Closed walks for free fermions on an infinite decorated chain of five sites per cell

Each site has one fermion mode, and the number of particles is free. H is the sum of h over all shifts of the site numbers by multiples of 5. Enclose the ground-state energy per cell, e₀, for
  (a) h = (−c₁†c₂ + c₁†c₃ + c₁†c₅ − c₂†c₄ − c₂†c₅ − c₂†c₈ − c₃†c₇ − c₄†c₅ − c₅†c₉ + h.c.)
  (b) h = (−c₁†c₂ − c₁†c₃ − c₁†c₅ − c₂†c₄ + c₂†c₅ − c₂†c₈ + c₃†c₇ − c₄†c₅ + c₅†c₉ + h.c.) − c₁†c₁ + c₂†c₂ + c₃†c₃ − c₄†c₄ + c₅†c₅
  (c) h = (−c₁†c₂ − 2c₁†c₃ − 2c₁†c₅ − c₂†c₄ − 2c₂†c₅ + c₂†c₈ + c₃†c₇ − c₄†c₅ + c₅†c₉ + h.c.)

Bounds, including intermediate ones, are rounded outwards (lower ones down, upper ones up). Percentages come from the rounded numbers as printed.

(a) Let T be the one-particle matrix, with traces per cell. Filling its negative levels gives e₀ = (tr T − S)/2, with S = tr |T|. S is bounded through the traces of powers of T, which are sums over closed walks. Here tr T = 0. Applied to each site's unit vector, T, T² and T³ give the nonzero amplitudes (with × marking repeats)
  site 1: {−1, 1 ×2}, {−1 ×4, 1 ×3, 3}, {−6, −1 ×2, 1 ×7, 2 ×4, 5 ×2}
  site 2: {−1 ×5}, {−1 ×4, 1 ×5, 5}, {−8, −7 ×2, −6 ×2, −2 ×2, −1 ×10, 1 ×3}
  site 3: {−1 ×2, 1}, {−1, 1 ×9, 3}, {−7 ×2, −2, −1 ×7, 1 ×4, 2 ×2, 5}
  site 4: {−1 ×3}, {−1, 1 ×7, 3}, {−6 ×2, −5, −2 ×2, −1 ×10, 1}
  site 5: {−1 ×3, 1}, {1 ×8, 4}, {−8, −6, −5, −2 ×2, −1 ×7, 1, 2, 5}
Their squared norms add up to tr T² = 3 + 5 + 3 + 3 + 4 = 18, tr T⁴ = 16 + 34 + 19 + 17 + 24 = 110 and tr T⁶ = 111 + 255 + 146 + 116 + 170 = 798. By Hölder's inequality, √((tr T²)³/tr T⁴) ≤ S ≤ √(n tr T²) for n sites. That is √(18³/110) ≤ S ≤ √(5·18), or 7.2813 ≤ S ≤ 9.4869.

By the rows' sums of absolute values, every level has a size x between 0 and 5. Sum over the levels a polynomial that is nonnegative there, and whose only odd power is x:
  (x − 2)²(5 − x)(x + 9) = −x⁴ + 57x² − 196x + 180, so S ≤ (−110 + 57·18 + 180·5)/196 = 454/49 ≤ 9.2654
  (x² − 4x + 3)²(x² + 8x + 19) = x⁶ − 23x⁴ + 235x² − 384x + 171, so S ≤ (798 − 23·110 + 235·18 + 171·5)/384 = 3353/384 ≤ 8.7318
  x(2x − 5)²(5 − x)(8x² + 80x + 225) = −32x⁶ + 1300x⁴ − 18125x² + 28125x, so S ≥ (32·798 − 1300·110 + 18125·18)/28125 ≥ 7.4235
Finally, e₀ = −S/2.

Hence −4.3659 ≤ e₀ ≤ −3.7117, a gap of 18% of the upper bound's depth below the spectrum's mean (at 0). A grid of wavevectors gives −4.194 (uncertified).

(b) Here tr T = 1. Applied to each site's unit vector, T, T² and T³ give the nonzero amplitudes
  site 1: {−1 ×4}, {−1 ×5, 1 ×2, 2, 4}, {−10, −9, −6, −2 ×2, −1, 1 ×6, 2, 3}
  site 2: {−1 ×3, 1 ×3}, {−2, −1 ×6, 1 ×3, 2, 4, 6}, {−10 ×3, −3 ×2, −2, −1 ×6, 1 ×7, 2, 3, 10, 13, 16}
  site 3: {−1 ×2, 1 ×2}, {−2, −1 ×5, 1 ×5, 2, 4}, {−10, −6, −5, −3 ×3, −2, −1 ×2, 1 ×6, 2 ×3, 5, 8, 10}
  site 4: {−1 ×3, 1}, {−1 ×6, 1 ×2, 2, 4}, {−10, −9, −3, −2, −1 ×3, 1 ×6, 2, 3, 7}
  site 5: {−1 ×2, 1 ×3}, {−1 ×6, 1 ×2, 4, 5}, {−9 ×2, −5, −2 ×3, −1 ×4, 1 ×3, 3, 5, 7, 11, 13}
So tr T² = 4 + 6 + 4 + 4 + 5 = 23, tr T⁴ = 27 + 69 + 34 + 28 + 49 = 207 and tr T⁶ = 245 + 873 + 401 + 265 + 579 = 2363. By Hölder's inequality, √(23³/207) ≤ S ≤ √(5·23), or 7.6666 ≤ S ≤ 10.7239.

Now x ≤ 6:
  (x − 2)²(6 − x)(x + 10) = −x⁴ + 72x² − 256x + 240, so S ≤ (−207 + 72·23 + 240·5)/256 = 2649/256 ≤ 10.3477
  (x² − 5x + 5)²(x² + 10x + 30) = x⁶ − 35x⁴ + 575x² − 1250x + 750, so S ≤ (2363 − 35·207 + 575·23 + 750·5)/1250 = 9.6744
  x(x − 3)²(6 − x)(2x² + 24x + 81) = −2x⁶ + 117x⁴ − 2349x² + 4374x, so S ≥ (2·2363 − 117·207 + 2349·23)/4374 ≥ 7.8952
Finally, e₀ = (1 − S)/2.

Hence −4.3372 ≤ e₀ ≤ −3.4476, a gap of 23% of the upper bound's depth below the spectrum's mean (at 1/2). A grid of wavevectors gives −4.133.

(c) Here tr T = 0. Applied to each site's unit vector, T, T² and T³ give the nonzero amplitudes
  site 1: {−2 ×2, −1}, {−2 ×3, −1 ×2, 2, 3, 4, 9}, {−31, −22, −18, −8, −6, −2 ×2, −1 ×2, 2 ×2, 4 ×5, 6, 7}
  site 2: {−2, −1 ×2, 1 ×2}, {−2 ×3, −1, 1 ×2, 2 ×2, 3, 4, 8}, {−28, −18, −12 ×2, −8, −2 ×2, −1 ×4, 1 ×3, 2, 3, 6 ×4, 13 ×2}
  site 3: {−2, 1 ×2}, {−2 ×2, −1 ×4, 1 ×2, 2, 4, 6}, {−22, −8 ×2, −5, −2 ×3, −1, 1 ×2, 2, 3 ×2, 4 ×4, 6, 13 ×2}
  site 4: {−1 ×2, 1}, {−2 ×2, −1 ×4, 2 ×2, 3 ×2}, {−14, −12, −8, −6, −4, −2, −1 ×3, 1 ×2, 2 ×4, 3, 4, 6, 12}
  site 5: {−2 ×2, −1, 1}, {−2 ×2, −1 ×3, 2 ×2, 3, 4, 10}, {−31, −28, −14, −12, −5, −2 ×2, −1 ×2, 1, 2 ×2, 3 ×2, 6 ×3, 7, 12}
So tr T² = 9 + 8 + 6 + 3 + 10 = 36, tr T⁴ = 124 + 112 + 70 + 38 + 144 = 488 and tr T⁶ = 2052 + 1970 + 1112 + 686 + 2448 = 8268. By Hölder's inequality, √(36³/488) ≤ S ≤ √(5·36), or 9.7778 ≤ S ≤ 13.4165.

Now x ≤ 6:
  (2x − 5)²(6 − x)(x + 11) = −4x⁴ + 339x² − 1445x + 1650, so S ≤ (−4·488 + 339·36 + 1650·5)/1445 ≤ 12.8042
  (x² − 6x + 7)²(x² + 12x + 43) = x⁶ − 51x⁴ + 1191x² − 3024x + 2107, so S ≤ (8268 − 51·488 + 1191·36 + 2107·5)/3024 ≤ 12.1664
Finally, e₀ = −S/2.

Hence −6.0832 ≤ e₀ ≤ −4.8889, a gap of 24% of the upper bound's depth below the spectrum's mean (at 0). A grid of wavevectors gives −5.782.